Positive operators on three qubits: is (A + B)² ≥ A²?

X, Y, Z are Pauli matrices, and a string is a product of them. Show that A and B are nonnegative, and decide whether (A + B)² ≥ A², as it would be for numbers.
  (a) A = 4 − 2X₁ + Z₂X₃; B = 5 + 2X₁X₂ − 3X₂Z₃
  (b) A = 4 − 3X₁ + Z₂X₃; B = 5 + X₁X₂ + 4X₂Z₃
  (c) A = 5 − X₁ − 4Z₂X₃; B = 8 + 4X₁X₂ + 4X₂Z₃
  (d) A = 7 + 3X₁ + 4Z₂X₃; B = 4 + 2X₁X₂ − 2X₂Z₃

Bounds are rounded outwards (lower ones down, upper ones up).

(a) A sum Σ aP of mutually anticommuting strings squares to Σ a², so it is at least −√(Σ a²). Splitting the terms into such groups,
  −2X₁ + Z₂X₃ ≥ −3 (term by term)
and A ≥ 1. Likewise
  2X₁X₂ − 3X₂Z₃ ≥ −5 (term by term)
and B ≥ 0. If A and B commuted, that would settle it. But AB − BA = 4iX₁Y₂X₃.

Anticommuting pairs drop out of the symmetric product: AB + BA = 40 − 8X₂ + 12X₁X₂Z₃ − 20X₁ − 6Y₂Y₃ + 10Z₂X₃ + 16X₁X₂ − 24X₂Z₃, and B² = 38 − 12X₁Z₃ + 20X₁X₂ − 30X₂Z₃. The question is whether M = (A + B)² − A² = AB + BA + B² = 78 + 2H is nonnegative, where H = −4X₂ + 6X₁X₂Z₃ − 10X₁ − 3Y₂Y₃ + 5Z₂X₃ + 18X₁X₂ − 27X₂Z₃ − 6X₁Z₃.

Take the state (unnormalized, with Z = 1 on ↑):
  4|↑↑↓⟩ − 4|↑↓↓⟩ − |↓↑↑⟩ + 4|↓↑↓⟩ − |↓↓↑⟩ − 4|↓↓↓⟩ on sites 1, 2 and 3, with ⟨X₁⟩ = ⟨X₁X₂Z₃⟩ = 32/33, ⟨X₂⟩ = −31/33, ⟨X₁X₂⟩ = ⟨X₁Z₃⟩ = −32/33, ⟨X₂Z₃⟩ = 1, ⟨Y₂Y₃⟩ = ⟨Z₂X₃⟩ = −8/33
This gives ⟨H⟩ = −4·(−31/33) + 6·(32/33) − 10·(32/33) − 3·(−8/33) + 5·(−8/33) + 18·(−32/33) − 27 − 6·(−32/33) = −1295/33 ≤ −39.2424. Then ⟨M⟩ = 78 + 2·(−1295/33) = −16/33 ≤ −0.4848, so the inequality is false. M's least eigenvalue (uncertified) is about −0.492.

(b) Grouping the terms,
  −3X₁ + Z₂X₃ ≥ −4 (term by term)
and A ≥ 0. Likewise
  X₁X₂ + 4X₂Z₃ ≥ −5 (term by term)
and B ≥ 0. But AB − BA = 2iX₁Y₂X₃.

Now AB + BA = 40 − 6X₂ − 24X₁X₂Z₃ − 30X₁ + 8Y₂Y₃ + 10Z₂X₃ + 8X₁X₂ + 32X₂Z₃, and B² = 42 + 8X₁Z₃ + 10X₁X₂ + 40X₂Z₃. The question is whether M = AB + BA + B² = 82 + 2H is nonnegative, where H = −3X₂ − 12X₁X₂Z₃ − 15X₁ + 4Y₂Y₃ + 5Z₂X₃ + 9X₁X₂ + 36X₂Z₃ + 4X₁Z₃.

Take these blocks side by side:
  |↑⟩ + |↓⟩ on site 1, with ⟨X₁⟩ = 1
  4|↑↑⟩ − |↑↓⟩ − 4|↓↑⟩ − |↓↓⟩ on sites 2 and 3, with ⟨X₂⟩ = −15/17, ⟨Z₃⟩ = 15/17, ⟨X₂Z₃⟩ = −1, ⟨Y₂Y₃⟩ = 8/17, ⟨Z₂X₃⟩ = −8/17
A term's mean is the product of its parts' means in the blocks. This gives ⟨H⟩ = −3·(−15/17) − 12·(−1) − 15 + 4·(8/17) + 5·(−8/17) + 9·(−15/17) + 36·(−1) + 4·(15/17) = −701/17 ≤ −41.2352. Then ⟨M⟩ = 82 + 2·(−701/17) = −8/17 ≤ −0.4705, so the inequality is false. M's least eigenvalue is about −0.472.

(c) Grouping the terms,
  −X₁ − 4Z₂X₃ ≥ −5 (term by term)
and A ≥ 0. Likewise
  4X₁X₂ + 4X₂Z₃ ≥ −8 (term by term)
and B ≥ 0. But AB − BA = −32iX₁Y₂X₃.

Now AB + BA = 80 − 8X₂ − 8X₁X₂Z₃ − 16X₁ − 32Y₂Y₃ − 64Z₂X₃ + 40X₁X₂ + 40X₂Z₃, and B² = 96 + 32X₁Z₃ + 64X₁X₂ + 64X₂Z₃. The question is whether M = AB + BA + B² = 176 + 8H is nonnegative, where H = −X₂ − X₁X₂Z₃ − 2X₁ − 4Y₂Y₃ − 8Z₂X₃ + 13X₁X₂ + 13X₂Z₃ + 4X₁Z₃.

Take these blocks side by side:
  |↑⟩ + |↓⟩ on site 1, with ⟨X₁⟩ = 1
  4|↑↑⟩ + |↑↓⟩ − 4|↓↑⟩ + |↓↓⟩ on sites 2 and 3, with ⟨X₂⟩ = −15/17, ⟨Z₃⟩ = 15/17, ⟨X₂Z₃⟩ = −1, ⟨Y₂Y₃⟩ = −8/17, ⟨Z₂X₃⟩ = 8/17
This gives ⟨H⟩ = 15/17 + 1 − 2 − 4·(−8/17) − 8·(8/17) + 13·(−15/17) + 13·(−1) + 4·(15/17) = −390/17 ≤ −22.9411. Then ⟨M⟩ = 176 + 8·(−390/17) = −128/17 ≤ −7.5294, so the inequality is false. M's least eigenvalue is about −7.554.

(d) Grouping the terms,
  3X₁ + 4Z₂X₃ ≥ −7 (term by term)
and A ≥ 0. Likewise
  2X₁X₂ − 2X₂Z₃ ≥ −4 (term by term)
and B ≥ 0. But AB − BA = 16iX₁Y₂X₃.

Now AB + BA = 56 + 12X₂ − 12X₁X₂Z₃ + 24X₁ − 16Y₂Y₃ + 32Z₂X₃ + 28X₁X₂ − 28X₂Z₃, and B² = 24 − 8X₁Z₃ + 16X₁X₂ − 16X₂Z₃. The question is whether M = AB + BA + B² = 80 + 4H is nonnegative, where H = 3X₂ − 3X₁X₂Z₃ + 6X₁ − 4Y₂Y₃ + 8Z₂X₃ + 11X₁X₂ − 11X₂Z₃ − 2X₁Z₃.

Take these blocks side by side:
  |↑⟩ − |↓⟩ on site 1, with ⟨X₁⟩ = −1
  3|↑↑⟩ − |↑↓⟩ + 3|↓↑⟩ + |↓↓⟩ on sites 2 and 3, with ⟨X₂⟩ = ⟨Z₃⟩ = 4/5, ⟨X₂Z₃⟩ = 1, ⟨Y₂Y₃⟩ = ⟨Z₂X₃⟩ = −3/5
This gives ⟨H⟩ = 3·(4/5) − 3·(−1) + 6·(−1) − 4·(−3/5) + 8·(−3/5) + 11·(−1)·(4/5) − 11 − 2·(−1)·(4/5) = −106/5 = −21.2. Then ⟨M⟩ = 80 + 4·(−21.2) = −4.8, so the inequality is false. M's least eigenvalue is about −4.844.